An exciton in a polarizable monolayer in a magnetic field

The Rytova–Keldysh attraction with screening length r₀ = 1 is v = ∫₀^∞ e^(−t) dt/√(r² + t²). In excitonic units the relative motion in the continuum plane has H = −½∇² + V, with V = −v + 0.0000125r² for equal masses and zero pseudomomentum in a field B = 0.01. Enclose E, the lowest level with angular momentum m = 3.

Bounds are rounded outwards (lower ones down, upper ones up), and coefficients so as to lower each tangent and raise the parabola. Gaps and percentages come from the printed numbers.

On radial functions, with measure r dr, H = −½(d²/dr² + (1/r)d/dr) + 4.5/r² + V. Near 0, v ≈ ln(1.123/r) + r, and far out v ≈ 1/r − 1/r³. Since V ≥ −1/r, the Coulomb level with no nodes, n = 7/2, gives E ≥ −1²/(2·3.5²) = −2/49. V is convex in 1/r, so it lies above its tangent at r = 12, 0.00436 − 1.025/r. Hence E ≥ 0.00436 − 1.025²/(2·3.5²) ≥ −0.03853. V is concave in r², so it lies below the parabola −0.0992 + 0.0001588r² that touches at r = 15. Its frequency is ω = √0.0003176, so E ≤ −0.0992 + 4ω ≤ −0.0279.

The positive function ψ = r³ (r + 68)^(14.28) exp(−0.47r) has
  Hψ/ψ = V − 0.11045 + 0.91/r + 7.4466/(r + 68) − 94.8192/(r + 68)².
Interval arithmetic shows that this exceeds −0.0379 everywhere, so by Barta's theorem E does too.
Some values, each from the unrounded v:
r | r·v | V | tangent | parabola | Hψ/ψ
0.4 | 0.538 | −1.34 | −2.56 | −0.0992 | 0.908
1 | 0.755 | −0.755 | −1.02 | −0.0990 | 0.133
3 | 0.930 | −0.310 | −0.337 | −0.0978 | −0.0311
7 | 0.982 | −0.140 | −0.142 | −0.0914 | −0.0377
10 | 0.991 | −0.0978 | −0.0981 | −0.0833 | −0.0374
20 | 0.998 | −0.0449 | −0.0469 | −0.0357 | −0.0375
30 | 0.999 | −0.0220 | −0.0298 | 0.0437 | −0.0361
70 | 1.00 | 0.0470 | −0.0103 | 0.679 | −0.00150

Temple's E ≥ ⟨H⟩ − variance/(ρ − ⟨H⟩) needs a floor ρ under all but one level of m = 3. The tangent at r = 18, with n = 9/2, gives 0.01182 − 1.137²/(2·4.5²) ≥ −0.02011. That is used as ρ. The trial φ = r³ (1 + 0.37r)exp(−0.37r) has Hφ = r³ (0.5476 − 0.0253265r)exp(−0.37r) + Vφ, so ⟨H⟩ ≈ 0.045633 − 0.085292 + 0.002344 = −0.037315, the first term being kinetic, with variance 7.64e-6. Subtracting 7.64e-6/0.0172 gives E ≥ −0.03776.

Lehmann's and Ritz's bounds from r³ (1 + αr)exp(−αr), with a geometric sequence of α chosen afresh in each row. The moments (uncertified) are Ritz's, and the variance is that of the mixture with the highest Temple bound. Gaps are relative to the last ⟨v⟩.
functions | first α | ratio | ⟨r⟩ | ⟨v⟩ | variance | lower | upper | gap/⟨v⟩ | seconds, given the α
1 | 0.37 | – | 13.0 | 0.0853 | 7.6e-6 | −0.03776 | −0.03731 | 0.0054 | 0.005
2 | 0.33 | 1.5 | 13.6 | 0.0828 | 1.8e-6 | −0.037473 | −0.037373 | 0.0012 | 0.007
3 | 0.39 | 1.2 | 13.3 | 0.0837 | 9.5e-7 | −0.037422 | −0.037386 | 4.3e-4 | 0.009
5 | 0.3 | 1.2 | 13.4 | 0.0834 | 1.4e-7 | −0.0374094 | −0.0374020 | 8.9e-5 | 0.01
8 | 0.3 | 1.2 | 13.4 | 0.0834 | 5.5e-10 | −0.037402452 | −0.037402420 | 3.8e-7 | 0.01
12 | 0.2 | 1.2 | 13.4 | 0.0834 | 3.6e-11 | −0.0374024229 | −0.0374024208 | 2.5e-8 | 0.01

So −0.0374024229 ≤ E ≤ −0.0374024208. Half of the variance comes from r < 4.3 with one function, and from r < 0.82 with 12. Relative to ⟨v⟩, the earlier lower bounds fall short of the best upper one by 4.1% (Coulomb), 1.4% (tangent) and 0.60% (Barta).

Varying B:
B | tangent | parabola | lower | upper
0.0035 | −0.04009 | −0.0305 | −0.039727 | −0.039725
0.007 | −0.03947 | −0.0293 | −0.038720 | −0.038719
0.01 | −0.03853 | −0.0279 | −0.037403 | −0.037402
0.014 | −0.03685 | −0.0253 | −0.035108 | −0.035107
0.028 | −0.0283 | −0.013 | −0.023710 | −0.023707